What the relaxed density matrices get wrong

Example 1: hydrogen sulfide, in 6-31G*

Hydrogen sulfide (H₂S, SMILES S). Its nuclei are fixed at these points, in Å:
S 0 0 0.102
H2 0 −0.957 −0.817
H3 0 0.957 −0.817
We keep 8 electrons in 17 localized RHF/6-31G* orbitals, and freeze 10 core electrons. Filled in Hartree–Fock: 1 = sp(S), 2 = px(S), 3 = σ(S–H2), 4 = σ(S–H3). Empty: 5 = σ*(S–H2), 6 = σ*(S–H3). Outer (empty, and beyond the valence shells): 7–15 = s, px, py, pz, dxy, dyz, dz², dxz, dx²−y² on S; 16 = s on H2; 17 = s on H3.

H is the Hamiltonian in these orbitals, defined by its integrals rounded to doubles, and E₀ is its lowest singlet energy, in this finite basis and not the continuum. Energies are in millihartree, measured from the Hartree–Fock energy, rounded to −398.66562 hartree. Hartree–Fock means the solution that our iterations reach, which need not be the lowest. Bounds are proved, rounding errors included, and other numbers are only computed. The bounds are rounded outwards, and the windows between them come from the printed numbers. A solve can stop short of its optimum, usually by under 0.1 millihartree, so two solves of the same program can differ slightly.

A lower bound L comes from a semidefinite program that writes H − L as a sum of squares, plus terms that vanish at this electron number and spin. The P, Q and G conditions supply the squares O†O in which O is a sum of terms a_p a_q (P), of terms a†_p a†_q (Q), or of terms a†_p a_q and a constant (G). The T2′ condition supplies (C + u)†(C + u) + (C + v)(C + v)†, whose three-body parts cancel. Here C is a sum of cubic terms a†_p a_q a_r, and u and v are sums of single annihilators. The T1 condition supplies C†C + CC† with C a sum of terms a_p a_q a_r. For a singlet, T1 and T2′ each split by the spin of C, into a doublet and a quartet part. The quartet part of T2′ has no u or v, so it is plain T2. The dual program minimizes the energy over one- and two-electron density matrices that give the vanishing terms a zero mean and no allowed square a negative one. No real state need have these relaxed density matrices. A square's mean is a quadratic form in its coefficients, so each condition says that this form's matrix has no negative eigenvalue. To write it, we normal-order the terms with respect to Hartree–Fock, and count distinct products of spin-orbital operators as orthonormal.

An upper bound comes from a trial state, for which we try two or more choices of orbitals and starting point, suggested by a rough solve with the whole T2′ doublet, and keep the most promising. Apart from the bound, we compute the state's second-order perturbation correction, from a random sample of its terms if there are too many to sum. After the rough solve, each solve starts near the trial state's density matrices or from an earlier solution, so a relaxed value that hardly affects the lower bound can stay too close to the trial state's.

A selected-CI trial state of about 400,000 determinants in natural orbitals gives E₀ ≤ −145.2, and second-order perturbation theory would lower its energy by less than 0.01. In the tables of lower bounds, each row adds its own conditions to P, Q and G. T2′ there means its doublet part. Some rows restrict the index triples pqr of C, but not u and v. Occupied means filled in Hartree–Fock, and outer orbitals are the empty ones beyond the valence shells. Before the bound comes the lowest eigenvalue of the added matrix at the relaxed density matrices of P, Q and G, in thousandths. A negative eigenvalue is a violation, and any above −0.05 is shown as 0.
conditions | T2′ triples | lowest eigenvalue | E₀ ≥ | window
(a) P, Q and G alone | 0 | – | −182.8 | 37.6
(b) T1 | – | −8.3 | −175.3 | 30.1
(c) T2 quartet | – | −7.6 | −166.8 | 21.6
(d) T2′ with no outer index | 216 | −7.0 | −181.6 | 36.4
(e) T2′ in full | 4913 | −23.6 | −146.2 | 1.0

To see how each relaxation gets below the truth, we compare its density matrices with the trial state's, which are themselves only approximate. Write H as its Hartree–Fock energy plus the Fock operator and the repulsion, both normal-ordered with respect to Hartree–Fock. The class (pq|rs) holds the repulsion's terms that move one electron from q to p and another from s to r, and their adjoints, where f is a filled spin orbital and e an empty one. These are their means.
part of H | trial state | (a) | (b) | (c) | (d) | (e)
Fock operator | 180.6 | 240.3 | 231.4 | 224.4 | 238.2 | 184.3
(fe|fe), double excitations | −282.3 | −357.2 | −342.8 | −325.6 | −355.2 | −284.2
(fe|ef), exchange between a hole and a particle | 39.7 | 56.3 | 52.6 | 49.6 | 55.9 | 40.0
(ff|ee), attraction between a hole and a particle | −164.5 | −359.0 | −326.5 | −301.0 | −341.8 | −171.2
(ff|ff), scattering of two holes | 42.0 | 119.0 | 110.1 | 96.5 | 111.1 | 44.1
(ee|ee), scattering of two particles | 47.1 | 129.7 | 112.8 | 101.1 | 122.1 | 49.3
(ff|fe), a hole making a particle–hole pair | −0.9 | −4.3 | −5.0 | −4.6 | −4.1 | −1.3
(ee|fe), a particle making a particle–hole pair | −6.8 | −7.5 | −7.7 | −7.1 | −7.7 | −7.0
total, before rounding | −145.2 | −182.8 | −175.3 | −166.8 | −181.6 | −146.1

The Fock operator charges for moving electrons. These are the changes in occupation from Hartree–Fock, in thousandths, for some of the orbitals.
orbital | trial state | (a) | (b) | (c) | (d) | (e)
1 sp(S) | −39 | −51 | −50 | −47 | −50 | −40
2 px(S) | −40 | −66 | −63 | −61 | −63 | −41
3 σ(S–H2) | −37 | −44 | −43 | −43 | −44 | −38
5 σ*(S–H2) | 34 | 44 | 44 | 44 | 43 | 34
7 outer s(S) | 6.7 | 8.8 | 9.1 | 8.5 | 9.1 | 6.8
8 outer px(S) | 13 | 16 | 17 | 16 | 17 | 14
11 outer dxy(S) | 11 | 16 | 14 | 14 | 16 | 11
16 outer s(H2) | 2.4 | 3.3 | 3.9 | 3.3 | 3.5 | 2.4

Next we sort the amplitudes ⟨a†_a↑ a†_b↓ a_j↓ a_i↑⟩ of the double excitations by their size in the trial state. The entries are the sums of their squares, in thousandths.
size (leaving out those under 0.0003) | number | trial state | (a) | (b) | (c) | (d) | (e)
over 0.03 | 8 | 22.5 | 31.0 | 27.2 | 26.4 | 29.6 | 22.8
0.01 to 0.03 | 82 | 22.0 | 44.2 | 38.3 | 32.4 | 41.8 | 22.5
0.003 to 0.01 | 423 | 15.8 | 37.9 | 30.8 | 26.0 | 36.3 | 16.1
0.001 to 0.003 | 397 | 1.63 | 4.76 | 3.54 | 2.78 | 4.34 | 1.65
0.0003 to 0.001 | 252 | 0.10 | 0.79 | 0.61 | 0.37 | 0.83 | 0.11

Last, in each class, some of the single means that P, Q and G get most wrong. Each is of a†_p↑ a†_r↓ a_s↓ a_q↑, normal-ordered and in thousandths, and comes after its coefficient (pq|rs) in H.

Double excitations:
p,q,r,s | (pq|rs) | trial state | (a) | (b) | (c) | (d) | (e)
1,13,1,13: sp(S), outer dz²(S), sp(S), outer dz²(S) | 71 | −26.2 | −46.0 | −41.1 | −34.6 | −44.5 | −26.4
1,15,1,15: sp(S), outer dx²−y²(S), sp(S), outer dx²−y²(S) | 45 | −13.3 | −29.6 | −24.8 | −20.5 | −29.9 | −13.5
3,5,3,5: σ(S–H2), σ*(S–H2), σ(S–H2), σ*(S–H2) | 134 | −87.7 | −105.3 | −95.5 | −95.6 | −100.5 | −88.2
5,2,6,2: σ*(S–H2), px(S), σ*(S–H3), px(S) | 5 | −7.9 | −26.4 | −11.9 | −10.0 | −16.1 | −8.1
14,1,14,1: outer dxz(S), sp(S), outer dxz(S), sp(S) | 67 | −23.5 | −47.6 | −42.5 | −34.6 | −46.6 | −23.7

Exchange between a hole and a particle:
p,q,r,s | (pq|rs) | trial state | (a) | (b) | (c) | (d) | (e)
2,6,6,2: px(S), σ*(S–H3), σ*(S–H3), px(S) | 20 | −0.1 | 1.1 | −0.1 | 1.0 | 0.8 | −0.1
3,11,11,4: σ(S–H2), outer dxy(S), outer dxy(S), σ(S–H3) | −14 | −0.6 | −1.6 | −0.9 | −0.8 | −1.5 | −0.6
3,14,14,4: σ(S–H2), outer dxz(S), outer dxz(S), σ(S–H3) | 19 | 0.4 | 1.2 | 0.9 | 0.7 | 1.1 | 0.4

Attraction between a hole and a particle:
p,q,r,s | (pq|rs) | trial state | (a) | (b) | (c) | (d) | (e)
1,1,5,5: sp(S), sp(S), σ*(S–H2), σ*(S–H2) | 384 | −3.5 | −9.0 | −7.9 | −7.7 | −8.2 | −3.7
6,6,2,2: σ*(S–H3), σ*(S–H3), px(S), px(S) | 379 | −2.2 | −7.1 | −6.5 | −6.8 | −6.0 | −2.3
6,6,4,4: σ*(S–H3), σ*(S–H3), σ(S–H3), σ(S–H3) | 547 | −9.7 | −15.9 | −13.7 | −14.1 | −15.0 | −10.0

Scattering of two holes:
p,q,r,s | (pq|rs) | trial state | (a) | (b) | (c) | (d) | (e)
1,1,1,1: sp(S), sp(S), sp(S), sp(S) | 574 | 10.0 | 19.7 | 19.0 | 14.8 | 18.9 | 10.2
1,1,4,4: sp(S), sp(S), σ(S–H3), σ(S–H3) | 366 | 2.2 | 9.9 | 9.0 | 7.0 | 9.4 | 2.5

Scattering of two particles:
p,q,r,s | (pq|rs) | trial state | (a) | (b) | (c) | (d) | (e)
5,5,5,5: σ*(S–H2), σ*(S–H2), σ*(S–H2), σ*(S–H2) | 527 | 10.9 | 16.4 | 15.0 | 13.8 | 15.4 | 11.1
5,5,6,6: σ*(S–H2), σ*(S–H2), σ*(S–H3), σ*(S–H3) | 344 | 1.0 | 4.7 | 5.6 | 5.2 | 3.6 | 1.2
11,11,11,11: outer dxy(S), outer dxy(S), outer dxy(S), outer dxy(S) | 620 | 1.6 | 4.3 | 3.8 | 2.7 | 4.2 | 1.7
14,14,14,14: outer dxz(S), outer dxz(S), outer dxz(S), outer dxz(S) | 620 | 1.8 | 4.9 | 4.3 | 3.0 | 4.7 | 1.9

A hole making a particle–hole pair:
p,q,r,s | (pq|rs) | trial state | (a) | (b) | (c) | (d) | (e)
1,2,1,14: sp(S), px(S), sp(S), outer dxz(S) | 55 | −0.1 | −1.6 | −1.2 | −1.0 | −1.6 | −0.2
1,2,2,15: sp(S), px(S), px(S), outer dx²−y²(S) | 62 | −0.1 | −1.1 | −1.0 | −0.7 | −1.0 | −0.1
2,2,6,4: px(S), px(S), σ*(S–H3), σ(S–H3) | 69 | 0.2 | −1.5 | −0.8 | −0.6 | −1.3 | 0.1

A particle making a particle–hole pair:
p,q,r,s | (pq|rs) | trial state | (a) | (b) | (c) | (d) | (e)
1,14,5,14: sp(S), outer dxz(S), σ*(S–H2), outer dxz(S) | −7 | 0.0 | −0.6 | −0.5 | −0.3 | −0.6 | 0.0

With P, Q and G alone, 11 of the 21 errors here that have a nonzero coefficient lower the energy. Over whole classes, that relaxation's errors are 59.7 in the Fock operator, −74.9 in the double excitations, 16.6 in the exchange, −194.5 + 77.0 + 82.6 = −34.9 in the attraction and scattering together, and −3.4 − 0.7 = −4.1 in the last two classes.

Example 2: hydrogen sulfide with its S–H3 bond stretched to 1.55 Å, in cc-pVDZ

The definitions and methods carry over from above, with every symbol now referring to this example.

Hydrogen sulfide (H₂S, SMILES S), with its S–H3 bond stretched from 1.33 to 1.55 Å. Its nuclei are fixed at these points, in Å:
S 0.093 −0.061 0
H2 −1.172 −0.462 0
H3 −0.315 1.435 0
We keep 8 electrons in 23 localized RHF/cc-pVDZ orbitals, and freeze 10 core electrons. Filled in Hartree–Fock: 1 = sp(S), 2 = pz(S), 3 = σ(S–H2), 4 = σ(S–H3). Empty: 5 = σ*(S–H2), 6 = σ*(S–H3). Outer (empty, and beyond the valence shells): 7–15 = s, px, py, pz, dxy, dyz, dz², dxz, dx²−y² on S; 16–19 = s, px, py, pz on H2; 20–23 = s, px, py, pz on H3.

Energies are in millihartree, measured from the Hartree–Fock energy, rounded to −398.67726 hartree.

We use the doublet part of T2′, in which C has spin ½ and is a sum of terms E_pq a_r, where E_pq = a†_p↑ a_q↑ + a†_p↓ a_q↓.

A selected-CI trial state of about 1.4 million determinants in natural orbitals gives E₀ ≤ −174.3, and second-order perturbation theory would lower its energy by 0.04.
conditions | T2′ triples | lowest eigenvalue | E₀ ≥ | window
(a) P, Q and G alone | 0 | – | −214.7 | 40.4
(b) T2′ with q and r occupied | 368 | −7.7 | −200.1 | 25.8
(c) T2′ in full | 12167 | −26.0 | −175.6 | 1.3

part of H | trial state | (a) | (b) | (c)
Fock operator | 213.6 | 279.6 | 273.5 | 218.4
(fe|fe), double excitations | −336.3 | −416.1 | −382.7 | −338.8
(fe|ef), exchange between a hole and a particle | 50.2 | 69.7 | 67.4 | 50.7
(ff|ee), attraction between a hole and a particle | −201.6 | −419.6 | −388.5 | −211.1
(ff|ff), scattering of two holes | 51.6 | 138.5 | 124.5 | 54.6
(ee|ee), scattering of two particles | 59.0 | 150.2 | 134.7 | 62.2
(ff|fe), a hole making a particle–hole pair | −1.6 | −7.8 | −8.9 | −2.1
(ee|fe), a particle making a particle–hole pair | −9.1 | −9.1 | −20.1 | −9.5
total, before rounding | −174.4 | −214.6 | −200.0 | −175.5

These are the changes in occupation from Hartree–Fock, in thousandths, for some of the orbitals.
orbital | trial state | (a) | (b) | (c)
1 sp(S) | −43 | −55 | −49 | −44
2 pz(S) | −45 | −78 | −98 | −47
3 σ(S–H2) | −42 | −50 | −44 | −43
4 σ(S–H3) | −60 | −68 | −65 | −61
5 σ*(S–H2) | 33 | 45 | 48 | 34
6 σ*(S–H3) | 52 | 69 | 74 | 54
7 outer s(S) | 5.2 | 6.6 | 6.6 | 5.3
8 outer px(S) | 5.5 | 6.8 | 6.9 | 5.7
11 outer dxy(S) | 10 | 15 | 14 | 10
16 outer s(H2) | 2.5 | 3.4 | 3.3 | 2.5
17 outer px(H2) | 2.2 | 2.7 | 2.6 | 2.2

Next we sort the amplitudes ⟨a†_a↑ a†_b↓ a_j↓ a_i↑⟩ of the double excitations by their size in the trial state.
size (leaving out those under 0.0003) | number | trial state | (a) | (b) | (c)
over 0.03 | 8 | 30.0 | 40.8 | 39.8 | 30.4
0.01 to 0.03 | 116 | 29.5 | 59.3 | 41.2 | 30.2
0.003 to 0.01 | 473 | 13.1 | 31.2 | 19.4 | 13.4
0.001 to 0.003 | 852 | 3.03 | 7.60 | 4.54 | 3.09
0.0003 to 0.001 | 871 | 0.33 | 2.3 | 0.74 | 0.34

Last, in each class, some of the single means that P, Q and G get most wrong.

Double excitations:
p,q,r,s | (pq|rs) | trial state | (a) | (b) | (c)
1,12,1,12: sp(S), outer dyz(S), sp(S), outer dyz(S) | 47 | −17.1 | −37.3 | −24.9 | −17.4
1,13,1,13: sp(S), outer dz²(S), sp(S), outer dz²(S) | 53 | −17.4 | −41.7 | −26.5 | −17.6
1,12,2,6: sp(S), outer dyz(S), pz(S), σ*(S–H3) | 19 | −13.4 | −33.9 | −20.8 | −13.9
4,6,4,6: σ(S–H3), σ*(S–H3), σ(S–H3), σ*(S–H3) | 135 | −120.4 | −139.8 | −138.5 | −121.0
14,1,14,1: outer dxz(S), sp(S), outer dxz(S), sp(S) | 61 | −23.2 | −46.8 | −32.2 | −23.4

Exchange between a hole and a particle:
p,q,r,s | (pq|rs) | trial state | (a) | (b) | (c)
2,5,5,2: pz(S), σ*(S–H2), σ*(S–H2), pz(S) | 20 | −0.1 | 1.4 | 6.9 | −0.1
2,6,6,2: pz(S), σ*(S–H3), σ*(S–H3), pz(S) | 17 | −0.2 | 1.9 | 8.9 | −0.2
3,14,12,4: σ(S–H2), outer dxz(S), outer dyz(S), σ(S–H3) | −24 | −1.3 | −2.6 | −2.2 | −1.3

Attraction between a hole and a particle:
p,q,r,s | (pq|rs) | trial state | (a) | (b) | (c)
3,3,5,5: σ(S–H2), σ(S–H2), σ*(S–H2), σ*(S–H2) | 546 | −8.7 | −15.4 | −14.3 | −9.0
4,4,6,6: σ(S–H3), σ(S–H3), σ*(S–H3), σ*(S–H3) | 506 | −17.6 | −25.8 | −25.6 | −18.0

Scattering of two holes:
p,q,r,s | (pq|rs) | trial state | (a) | (b) | (c)
1,1,1,1: sp(S), sp(S), sp(S), sp(S) | 575 | 10.1 | 21.0 | 17.6 | 10.4
1,1,3,3: sp(S), sp(S), σ(S–H2), σ(S–H2) | 367 | 2.3 | 11.3 | 8.3 | 2.6
1,1,4,4: sp(S), sp(S), σ(S–H3), σ(S–H3) | 358 | 3.2 | 12.3 | 9.7 | 3.6
4,4,4,4: σ(S–H3), σ(S–H3), σ(S–H3), σ(S–H3) | 564 | 20.2 | 28.6 | 26.6 | 20.4

Scattering of two particles:
p,q,r,s | (pq|rs) | trial state | (a) | (b) | (c)
5,5,5,5: σ*(S–H2), σ*(S–H2), σ*(S–H2), σ*(S–H2) | 525 | 9.8 | 15.7 | 15.3 | 10.1
5,5,6,6: σ*(S–H2), σ*(S–H2), σ*(S–H3), σ*(S–H3) | 329 | 1.1 | 4.4 | 5.3 | 1.4
6,6,6,6: σ*(S–H3), σ*(S–H3), σ*(S–H3), σ*(S–H3) | 504 | 19.0 | 26.4 | 27.1 | 19.4
12,12,6,6: outer dyz(S), outer dyz(S), σ*(S–H3), σ*(S–H3) | 401 | 1.3 | 5.1 | 3.5 | 1.4

A hole making a particle–hole pair:
p,q,r,s | (pq|rs) | trial state | (a) | (b) | (c)
2,2,5,3: pz(S), pz(S), σ*(S–H2), σ(S–H2) | 68 | 0.2 | −2.2 | −1.8 | 0.2
6,4,2,2: σ*(S–H3), σ(S–H3), pz(S), pz(S) | 77 | 0.3 | −2.9 | −3.1 | 0.3

A particle making a particle–hole pair:
p,q,r,s | (pq|rs) | trial state | (a) | (b) | (c)
1,13,6,13: sp(S), outer dz²(S), σ*(S–H3), outer dz²(S) | 3 | −0.2 | −0.9 | −1.2 | −0.2
1,14,6,14: sp(S), outer dxz(S), σ*(S–H3), outer dxz(S) | 5 | −0.2 | −1.1 | −1.8 | −0.3
2,10,6,9: pz(S), outer pz(S), σ*(S–H3), outer py(S) | 36 | −0.4 | −1.1 | −2.0 | −0.5

With P, Q and G alone, 12 of the 23 errors here that have a nonzero coefficient lower the energy. Over whole classes, that relaxation's errors are 66.0 in the Fock operator, −79.8 in the double excitations, 19.5 in the exchange, −218.0 + 86.9 + 91.2 = −39.9 in the attraction and scattering together, and −6.2 + 0.0 = −6.2 in the last two classes.

Example 3: methanethiol, in 6-31G

The definitions and methods carry over from above, with every symbol now referring to this example.

Methanethiol (CH₄S, SMILES CS). Its nuclei are fixed at these points, in Å:
C 0.016 −1.158 0
S −0.086 0.661 0
H3 0.53 −1.495 −0.895
H4 −1.006 −1.521 0
H5 0.53 −1.495 0.895
H6 1.227 0.879 0
We keep 14 electrons in 24 localized RHF/6-31G orbitals, and freeze 12 core electrons. Filled in Hartree–Fock: 1 = σ(C–S), 2 = σ(C–H3), 3 = σ(C–H4), 4 = σ(C–H5), 5 = sp(S), 6 = pz(S), 7 = σ(S–H6). Empty: 8 = σ*(C–S), 9 = σ*(C–H3), 10 = σ*(C–H4), 11 = σ*(C–H5), 12 = σ*(S–H6). Outer (empty, and beyond the valence shells): 13–16 = s, px, py, pz on C; 17–20 = s, px, py, pz on S; 21 = s on H3; 22 = s on H4; 23 = s on H5; 24 = s on H6.

Energies are in millihartree, measured from the Hartree–Fock energy, rounded to −437.64557 hartree.

We use the doublet part of T2′, in which C has spin ½ and is a sum of terms E_pq a_r, where E_pq = a†_p↑ a_q↑ + a†_p↓ a_q↓.

A selected-CI trial state of about 1.8 million determinants in localized orbitals gives E₀ ≤ −177.6, and second-order perturbation theory would lower its energy by 0.39.
conditions | T2′ triples | lowest eigenvalue | E₀ ≥ | window
(a) P, Q and G alone | 0 | – | −229.0 | 51.4
(b) T2′ with at least one index occupied | 8911 | −27.6 | −180.5 | 2.9
(c) T2′ with no outer index | 1728 | −20.2 | −214.6 | 37.0
(d) T2′ in full | 13824 | −27.9 | −179.2 | 1.6

part of H | trial state | (a) | (b) | (c) | (d)
Fock operator | 222.6 | 303.7 | 234.0 | 284.8 | 229.1
(fe|fe), double excitations | −348.7 | −453.4 | −355.9 | −425.3 | −352.8
(fe|ef), exchange between a hole and a particle | 55.8 | 80.9 | 57.8 | 73.9 | 56.6
(ff|ee), attraction between a hole and a particle | −212.2 | −570.0 | −233.0 | −423.6 | −219.8
(ff|ff), scattering of two holes | 55.8 | 216.0 | 63.3 | 147.8 | 57.8
(ee|ee), scattering of two particles | 57.1 | 208.3 | 63.1 | 141.7 | 58.9
(ff|fe), a hole making a particle–hole pair | −1.3 | −9.8 | −2.6 | −7.9 | −1.8
(ee|fe), a particle making a particle–hole pair | −6.7 | −4.5 | −7.2 | −6.0 | −7.2
total, before rounding | −177.6 | −228.9 | −180.5 | −214.5 | −179.2

These are the changes in occupation from Hartree–Fock, in thousandths, for some of the orbitals.
orbital | trial state | (a) | (b) | (c) | (d)
1 σ(C–S) | −39 | −47 | −40 | −44 | −40
2 σ(C–H3) | −29 | −38 | −30 | −34 | −30
5 sp(S) | −20 | −32 | −22 | −29 | −21
6 pz(S) | −17 | −43 | −20 | −46 | −18
7 σ(S–H6) | −31 | −36 | −32 | −34 | −31
8 σ*(C–S) | 39 | 51 | 42 | 50 | 41
9 σ*(C–H3) | 22 | 31 | 24 | 26 | 23
12 σ*(S–H6) | 31 | 39 | 33 | 37 | 32
13 outer s(C) | 1.7 | 2.6 | 1.8 | 3.0 | 1.8
14 outer px(C) | 5.2 | 8.0 | 5.6 | 8.5 | 5.4
17 outer s(S) | 8 | 13 | 8 | 13 | 8
18 outer px(S) | 4.9 | 8.6 | 5.3 | 8.2 | 5.1
21 outer s(H3) | 2.7 | 4.0 | 2.9 | 4.3 | 2.8

Next we sort the amplitudes ⟨a†_a↑ a†_b↓ a_j↓ a_i↑⟩ of the double excitations by their size in the trial state.
size (leaving out those under 0.0003) | number | trial state | (a) | (b) | (c) | (d)
over 0.03 | 7 | 40.8 | 57.6 | 41.6 | 46.2 | 41.1
0.01 to 0.03 | 84 | 22.9 | 38.7 | 23.9 | 35.6 | 23.5
0.003 to 0.01 | 431 | 13.7 | 48.6 | 14.6 | 31.6 | 14.3
0.001 to 0.003 | 1341 | 4.08 | 21.6 | 4.54 | 14.8 | 4.38
0.0003 to 0.001 | 2856 | 0.93 | 9.7 | 1.1 | 7.6 | 1.1

Last, in each class, some of the single means that P, Q and G get most wrong.

Double excitations:
p,q,r,s | (pq|rs) | trial state | (a) | (b) | (c) | (d)
1,9,3,11: σ(C–S), σ*(C–H3), σ(C–H4), σ*(C–H5) | −10 | 4.9 | 25.2 | 5.3 | 7.9 | 5.1
1,9,4,10: σ(C–S), σ*(C–H3), σ(C–H5), σ*(C–H4) | −10 | 4.9 | 25.8 | 5.3 | 7.9 | 5.2
2,8,3,11: σ(C–H3), σ*(C–S), σ(C–H4), σ*(C–H5) | −10 | 5.8 | 29.2 | 6.4 | 9.1 | 6.2
2,8,4,10: σ(C–H3), σ*(C–S), σ(C–H5), σ*(C–H4) | −10 | 5.8 | 28.5 | 6.4 | 9.3 | 6.2
3,10,3,10: σ(C–H4), σ*(C–H4), σ(C–H4), σ*(C–H4) | 157 | −82.5 | −101.5 | −83.4 | −86.6 | −82.8
4,11,4,11: σ(C–H5), σ*(C–H5), σ(C–H5), σ*(C–H5) | 157 | −82.3 | −101.3 | −83.2 | −86.5 | −82.7

Exchange between a hole and a particle:
p,q,r,s | (pq|rs) | trial state | (a) | (b) | (c) | (d)
1,8,16,6: σ(C–S), σ*(C–S), outer pz(C), pz(S) | 13 | 1.6 | 3.0 | 1.7 | 2.8 | 1.7
5,8,16,6: sp(S), σ*(C–S), outer pz(C), pz(S) | −11 | −0.7 | −2.1 | −0.8 | −1.8 | −0.7
6,10,10,6: pz(S), σ*(C–H4), σ*(C–H4), pz(S) | 0 | 0.0 | 1.9 | 0.1 | 0.4 | 0.0
6,11,11,6: pz(S), σ*(C–H5), σ*(C–H5), pz(S) | 2 | 0.1 | 1.7 | 0.2 | 0.5 | 0.2

Attraction between a hole and a particle:
p,q,r,s | (pq|rs) | trial state | (a) | (b) | (c) | (d)
3,3,8,8: σ(C–H4), σ(C–H4), σ*(C–S), σ*(C–S) | 393 | −1.4 | −8.9 | −1.8 | −4.6 | −1.4
4,4,8,8: σ(C–H5), σ(C–H5), σ*(C–S), σ*(C–S) | 390 | −1.3 | −9.0 | −1.7 | −4.5 | −1.4

Scattering of two holes:
p,q,r,s | (pq|rs) | trial state | (a) | (b) | (c) | (d)
2,2,2,2: σ(C–H3), σ(C–H3), σ(C–H3), σ(C–H3) | 687 | 8.9 | 15.3 | 9.2 | 11.8 | 9.0
2,2,3,3: σ(C–H3), σ(C–H3), σ(C–H4), σ(C–H4) | 412 | 1.4 | 7.9 | 1.7 | 4.4 | 1.5
3,3,6,6: σ(C–H4), σ(C–H4), pz(S), pz(S) | 229 | 0.2 | 7.3 | 0.6 | 4.8 | 0.3
5,5,5,5: sp(S), sp(S), sp(S), sp(S) | 575 | 4.5 | 11.8 | 4.9 | 10.0 | 4.7

Scattering of two particles:
p,q,r,s | (pq|rs) | trial state | (a) | (b) | (c) | (d)
8,8,8,8: σ*(C–S), σ*(C–S), σ*(C–S), σ*(C–S) | 498 | 11.8 | 18.7 | 12.5 | 16.4 | 12.1
8,8,9,9: σ*(C–S), σ*(C–S), σ*(C–H3), σ*(C–H3) | 390 | 1.1 | 6.7 | 1.2 | 2.8 | 1.1
8,8,12,12: σ*(C–S), σ*(C–S), σ*(S–H6), σ*(S–H6) | 330 | 1.0 | 7.3 | 1.3 | 3.5 | 1.2

A hole making a particle–hole pair:
p,q,r,s | (pq|rs) | trial state | (a) | (b) | (c) | (d)
1,1,3,12: σ(C–S), σ(C–S), σ(C–H4), σ*(S–H6) | −2 | 0.0 | 1.0 | 0.0 | 0.1 | 0.0
1,6,6,8: σ(C–S), pz(S), pz(S), σ*(C–S) | −19 | 0.1 | 1.7 | 0.2 | 1.1 | 0.1
6,6,6,20: pz(S), pz(S), pz(S), outer pz(S) | −98 | 0.6 | 1.7 | 0.6 | 2.0 | 0.6
6,12,7,6: pz(S), σ*(S–H6), σ(S–H6), pz(S) | 20 | −0.1 | −2.0 | −0.2 | −1.4 | −0.2

A particle making a particle–hole pair:
p,q,r,s | (pq|rs) | trial state | (a) | (b) | (c) | (d)
3,12,8,8: σ(C–H4), σ*(S–H6), σ*(C–S), σ*(C–S) | 2 | 0.0 | −0.6 | 0.0 | −0.1 | 0.0
3,10,12,10: σ(C–H4), σ*(C–H4), σ*(S–H6), σ*(C–H4) | 10 | 0.1 | 0.7 | 0.1 | 0.3 | 0.1
7,12,8,8: σ(S–H6), σ*(S–H6), σ*(C–S), σ*(C–S) | 59 | 0.0 | 0.9 | 0.0 | 0.5 | 0.0

With P, Q and G alone, 13 of the 25 errors here that have a nonzero coefficient lower the energy. Over whole classes, that relaxation's errors are 81.1 in the Fock operator, −104.7 in the double excitations, 25.1 in the exchange, −357.8 + 160.2 + 151.2 = −46.4 in the attraction and scattering together, and −8.5 + 2.2 = −6.3 in the last two classes.

Example 4: the singlet HNS (SMILES [N]S), in 6-31G

The definitions and methods carry over from above, with every symbol now referring to this example.

The singlet HNS (SMILES [N]S). Its nuclei are fixed at these points, in Å:
N 0.079 1.047 0
S −0.112 −0.393 0
H 1.234 −1.042 0
We keep 12 electrons in 18 localized RHF/6-31G orbitals, and freeze 12 core electrons. Filled in Hartree–Fock: 1 = sp(N), 2 = p(N), 3 = σ(N–S), 4 = πz(N–S), 5 = sp(S), 6 = σ(S–H). Empty: 7 = σ*(N–S), 8 = πz*(N–S), 9 = σ*(S–H). Outer (empty, and beyond the valence shells): 10–13 = s, px, py, pz on N; 14–17 = s, px, py, pz on S; 18 = s on H.

Energies are in millihartree, measured from the Hartree–Fock energy, rounded to −452.29568 hartree.

The T1 condition supplies C†C + CC† with C a sum of terms a_p a_q a_r. For a singlet, T1 and T2′ each split by the spin of C, into a doublet and a quartet part. The quartet part of T2′ has no u or v, so it is plain T2.

A selected-CI trial state of about 1.9 million determinants in localized orbitals gives E₀ ≤ −193.0, and second-order perturbation theory would lower its energy by 0.07. In the tables of lower bounds, each row adds its own conditions to P, Q and G. T2′ there means its doublet part.
conditions | T2′ triples | lowest eigenvalue | E₀ ≥ | window
(a) P, Q and G alone | 0 | – | −248.7 | 55.7
(b) T1 | – | −14.2 | −229.7 | 36.7
(c) T2 quartet | – | −13.8 | −227.9 | 34.9
(d) T2′ with p empty and q and r occupied, or the reverse | 1296 | −20.4 | −233.7 | 40.7
(e) T2′ in full | 5832 | −38.5 | −195.2 | 2.2

part of H | trial state | (a) | (b) | (c) | (d) | (e)
Fock operator | 265.8 | 393.6 | 358.1 | 367.6 | 421.0 | 276.9
(fe|fe), double excitations | −364.9 | −462.9 | −430.9 | −425.7 | −411.1 | −368.6
(fe|ef), exchange between a hole and a particle | 93.0 | 129.1 | 117.4 | 116.0 | 135.3 | 94.3
(ff|ee), attraction between a hole and a particle | −295.8 | −713.6 | −584.3 | −603.7 | −712.5 | −313.7
(ff|ff), scattering of two holes | 78.8 | 245.7 | 195.0 | 195.4 | 235.2 | 83.5
(ee|ee), scattering of two particles | 78.4 | 231.0 | 184.2 | 188.1 | 222.6 | 83.3
(ff|fe), a hole making a particle–hole pair | −17.7 | −35.5 | −31.6 | −29.7 | −62.4 | −19.2
(ee|fe), a particle making a particle–hole pair | −30.7 | −36.5 | −37.5 | −35.9 | −61.8 | −31.6
total, before rounding | −193.0 | −249.0 | −229.6 | −227.8 | −233.6 | −195.1
A total can fall slightly below its proved lower bound, as the relaxed density matrices aren't fully converged.

These are the changes in occupation from Hartree–Fock, in thousandths, for some of the orbitals.
orbital | trial state | (a) | (b) | (c) | (d) | (e)
1 sp(N) | −33 | −45 | −46 | −46 | −49 | −35
2 p(N) | −79 | −166 | −137 | −142 | −207 | −84
3 σ(N–S) | −28 | −33 | −34 | −33 | −34 | −28
4 πz(N–S) | −96 | −114 | −115 | −115 | −119 | −99
5 sp(S) | −23 | −45 | −37 | −41 | −51 | −24
6 σ(S–H) | −43 | −66 | −57 | −61 | −75 | −45
7 σ*(N–S) | 34 | 46 | 48 | 46 | 47 | 36
8 πz*(N–S) | 106 | 192 | 166 | 176 | 256 | 113
9 σ*(S–H) | 102 | 126 | 123 | 126 | 140 | 106
10 outer s(N) | 9 | 13 | 11 | 12 | 12 | 9
11 outer px(N) | 13 | 17 | 16 | 16 | 15 | 14
14 outer s(S) | 8 | 17 | 13 | 14 | 14 | 8
15 outer px(S) | 5 | 11 | 8 | 9 | 9 | 6
18 outer s(H) | 4.4 | 6.1 | 6.8 | 6.3 | 6.3 | 4.6

Next we sort the amplitudes ⟨a†_a↑ a†_b↓ a_j↓ a_i↑⟩ of the double excitations by their size in the trial state.
size (leaving out those under 0.0003) | number | trial state | (a) | (b) | (c) | (d) | (e)
over 0.03 | 13 | 59.7 | 87.9 | 77.2 | 75.5 | 75.1 | 60.8
0.01 to 0.03 | 91 | 26.1 | 50.5 | 41.1 | 39.9 | 38.8 | 26.8
0.003 to 0.01 | 406 | 13.0 | 41.8 | 28.7 | 27.3 | 23.8 | 13.6
0.001 to 0.003 | 692 | 2.31 | 14.9 | 7.67 | 7.80 | 5.56 | 2.47
0.0003 to 0.001 | 845 | 0.31 | 4.0 | 1.9 | 1.9 | 1.1 | 0.33

Last, in each class, some of the single means that P, Q and G get most wrong.

Double excitations:
p,q,r,s | (pq|rs) | trial state | (a) | (b) | (c) | (d) | (e)
1,8,3,8: sp(N), πz*(N–S), σ(N–S), πz*(N–S) | 31 | −1.7 | −18.8 | −11.2 | −6.2 | −2.3 | −1.5
2,9,4,8: p(N), σ*(S–H), πz(N–S), πz*(N–S) | −51 | 66.5 | 97.9 | 87.8 | 82.9 | 79.4 | 67.6
2,8,6,8: p(N), πz*(N–S), σ(S–H), πz*(N–S) | 1 | 5.3 | 28.5 | 9.9 | 13.4 | 24.6 | 6.9
4,14,4,14: πz(N–S), outer s(S), πz(N–S), outer s(S) | 25 | −13.5 | −37.1 | −28.8 | −25.3 | −24.4 | −13.9
4,9,6,8: πz(N–S), σ*(S–H), σ(S–H), πz*(N–S) | −8 | 8.1 | 25.1 | 11.0 | 13.5 | 9.5 | 8.4
5,7,5,7: sp(S), σ*(N–S), sp(S), σ*(N–S) | 46 | −23.9 | −46.3 | −37.2 | −35.0 | −37.5 | −24.5
5,7,5,9: sp(S), σ*(N–S), sp(S), σ*(S–H) | 21 | −13.8 | −30.2 | −22.5 | −23.9 | −20.6 | −14.1
6,9,6,9: σ(S–H), σ*(S–H), σ(S–H), σ*(S–H) | 134 | −105.0 | −123.0 | −113.2 | −112.2 | −113.8 | −105.2

Exchange between a hole and a particle:
p,q,r,s | (pq|rs) | trial state | (a) | (b) | (c) | (d) | (e)
2,8,8,6: p(N), πz*(N–S), πz*(N–S), σ(S–H) | 1 | −0.5 | −8.6 | −4.5 | −3.5 | −12.5 | −0.5
2,9,9,2: p(N), σ*(S–H), σ*(S–H), p(N) | 48 | 17.5 | 23.3 | 22.0 | 21.2 | 27.8 | 18.3
4,9,9,4: πz(N–S), σ*(S–H), σ*(S–H), πz(N–S) | 13 | −2.2 | −9.1 | −6.9 | −4.1 | −10.6 | −2.5

Attraction between a hole and a particle:
p,q,r,s | (pq|rs) | trial state | (a) | (b) | (c) | (d) | (e)
2,2,8,8: p(N), p(N), πz*(N–S), πz*(N–S) | 544 | −9.9 | −37.9 | −30.0 | −29.6 | −39.3 | −11.4
2,2,9,9: p(N), p(N), σ*(S–H), σ*(S–H) | 309 | −10.3 | −22.6 | −18.6 | −21.6 | −24.8 | −10.8
4,4,9,9: πz(N–S), πz(N–S), σ*(S–H), σ*(S–H) | 350 | −8.3 | −22.3 | −18.0 | −15.5 | −25.1 | −9.1

Scattering of two holes:
p,q,r,s | (pq|rs) | trial state | (a) | (b) | (c) | (d) | (e)
2,2,4,4: p(N), p(N), πz(N–S), πz(N–S) | 370 | 8.5 | 29.3 | 20.7 | 23.5 | 28.8 | 10.0
2,2,6,6: p(N), p(N), σ(S–H), σ(S–H) | 273 | 4.2 | 16.4 | 12.7 | 12.9 | 15.7 | 4.6
5,5,5,5: sp(S), sp(S), sp(S), sp(S) | 597 | 4.6 | 13.8 | 11.3 | 10.1 | 12.2 | 4.8

Scattering of two particles:
p,q,r,s | (pq|rs) | trial state | (a) | (b) | (c) | (d) | (e)
8,8,8,8: πz*(N–S), πz*(N–S), πz*(N–S), πz*(N–S) | 588 | 25.7 | 46.7 | 44.7 | 47.1 | 49.2 | 27.7
8,8,9,9: πz*(N–S), πz*(N–S), σ*(S–H), σ*(S–H) | 315 | 8.5 | 33.3 | 25.2 | 27.8 | 38.6 | 9.9

A hole making a particle–hole pair:
p,q,r,s | (pq|rs) | trial state | (a) | (b) | (c) | (d) | (e)
2,7,3,2: p(N), σ*(N–S), σ(N–S), p(N) | 25 | −1.4 | −6.1 | −4.6 | −4.7 | −10.0 | −1.6
2,6,4,8: p(N), σ(S–H), πz(N–S), πz*(N–S) | 1 | 2.5 | 7.2 | 4.5 | 5.0 | 8.7 | 2.9
2,8,4,2: p(N), πz*(N–S), πz(N–S), p(N) | 14 | −2.3 | −14.7 | −6.4 | −9.9 | −20.1 | −3.0
2,9,6,2: p(N), σ*(S–H), σ(S–H), p(N) | −8 | −6.5 | −0.7 | −3.4 | −1.6 | 5.9 | −6.4

A particle making a particle–hole pair:
p,q,r,s | (pq|rs) | trial state | (a) | (b) | (c) | (d) | (e)
2,8,8,9: p(N), πz*(N–S), πz*(N–S), σ*(S–H) | −7 | 2.0 | 7.9 | 6.2 | 5.7 | 12.1 | 2.5
3,8,8,7: σ(N–S), πz*(N–S), πz*(N–S), σ*(N–S) | 23 | −2.1 | −5.9 | −4.4 | −4.2 | −8.4 | −2.3
4,9,9,8: πz(N–S), σ*(S–H), σ*(S–H), πz*(N–S) | −7 | 2.1 | 7.4 | 4.3 | 5.1 | 8.0 | 2.6

With P, Q and G alone, 18 of the 26 errors here that have a nonzero coefficient lower the energy. Over whole classes, that relaxation's errors are 127.8 in the Fock operator, −98.0 in the double excitations, 36.1 in the exchange, −417.8 + 166.9 + 152.6 = −98.3 in the attraction and scattering together, and −17.8 − 5.8 = −23.6 in the last two classes.